Stark shift of (E)-3-penten-2-one at 1 kV/cm

Treat (E)-3-penten-2-one (SMILES C/C=C/C(C)=O), with the dihedral O–C–C–C near 0°, as a rigid rotor with principal axes a, b and c, ignoring nuclear spin and any torsion or inversion (whose tunnelling can average away a component of a real dipole). Its calculated dipole (B3LYP/def2-SVPD) is 1.72 D along the a axis and 2.65 D along the b axis. With no angular momentum about the field, a state is a function of the field's direction n = (x, y, z) in the frame (a, b, c). In GHz, with its rounded rotational constants, a coupling of 0.5034 per D·kV/cm and L = −i n×∇ on the unit sphere,

H = 9.16 L_x² + 1.85 L_y² + 1.57 L_z² − 0.87x − 1.33y.

Bound its lowest eigenvalue E, and how well 1 kV/cm orients the dipole. All claims are about this model, not about experiment.

Bounds, including derived ones and any figure marked "at least", are rounded outwards (lower ones down, upper ones up), and the field term's minimum is rounded down. Gaps and percentages come from the printed bounds.

The field term alone gives E ≥ −1.58928. To use the kinetic energy, take Barta's bound E ≥ min Hψ/ψ with ψ = exp(k·n). The linear part of this local energy is (3.42k_x − 0.87)x + (10.73k_y − 1.33)y, when k_z = 0, and the rest is −9.16(n×k)_x² − 1.85(n×k)_y² − 1.57(n×k)_z². Cancelling the linear part, with k ≈ (0.254, 0.124, 0), proves E ≥ −0.261. The better choice k = (0.22, 0.117, 0) has

Hψ/ψ ≈ −0.1176x − 0.0746y − 0.0215x² + 0.0808xy − 0.076y² − 0.2149z².

Add 0.215(x² + y² + z² − 1), which is zero, and complete the squares:

0.1935(x + 0.2088y − 0.3039)² + 0.1306(y − 0.1916)² + 6.876×10⁻⁵ z² − 0.2377.

Done in exact fractions, this gives E ≥ −0.238.

From above, k = (0.247, 0.123, 0) has |⟨n⟩| = coth 2|k| − 1/(2|k|) = 0.1803243, with |k| = 0.2759312, and energy (0.1803243/0.2759312)(1.71·0.247² + 5.365·0.123² − 0.87·0.247 − 1.33·0.123). Hence E ≤ −0.12611.

For a convergent ladder, keep the spherical harmonics up to J, and within the rest replace the field term by its minimum, about −1.58928. That lowers H and leaves only shell J + 1 coupled; higher shells lie above 1.57(J + 2)(J + 3) − 1.58928. At J = 0 the coupled levels solve E = −0.87²/[3(1.831 − E)] − 1.33²/[3(9.141 − E)], the rest of shell 1 lies at 9.421, and the bound is the least of all these.

J | lower | Ritz (upper) | gap/|E| | time
0 | −0.19 | 0 | 150% | 4 ms
1 | −0.12648 | −0.12547 | 0.80% | 4 ms
2 | −0.1263720 | −0.1263708 | 0.00095% | 4 ms
3 | −0.12637187 | −0.12637186 | 7.9×10⁻⁶% | 5 ms

So the exponentials miss E by 88% from below and 0.21% from above, and the ladder passes them at J = 0 and J = 2. Second-order perturbation theory, −(0.87²/3.42 + 1.33²/10.73)/3 = −0.12872, is too low by at least 0.0023. Harmonic libration about the field, with quanta 2.234 and 4.707, gives half their sum less 1.58928, or 1.8812, too high by at least 2.0. Taken alone, the dipole along a gives [−0.072645, −0.072644] and the dipole along b gives [−0.054779, −0.054778]; their sum is too low by at least 0.0010.

E is concave in the field, and its slope against the relative field is −√(0.87² + 1.33²)⟨cos⟩, for the angle between dipole and field. At 0.99 and 1.01 kV/cm it is at least −0.123901 and −0.128866, against at most −0.126371 midway. So (−0.123901 + 0.126371)/0.01 ≤ √(0.87² + 1.33²)⟨cos⟩ ≤ (−0.126371 + 0.128866)/0.01, and for (E)-3-penten-2-one ⟨cos⟩ lies in [0.1554, 0.1570]. The last Ritz state has ⟨n⟩ = (0.162, 0.081, 0), uncertified, for a dipole along (0.547, 0.837, 0). The next eigenvalue of this H, 3.42 above E without a field, lies in [3.436238, 3.436239] by the last row's matrices, which is 3.56260 to 3.56262 above it.

Gaps and ratios use the printed bounds unless stated. Intermediate decimals and uncertified values are each rounded from full precision, but the libration estimate uses the printed ones. The comparisons with E use the table's best bounds, which are tighter than the worked exponentials'.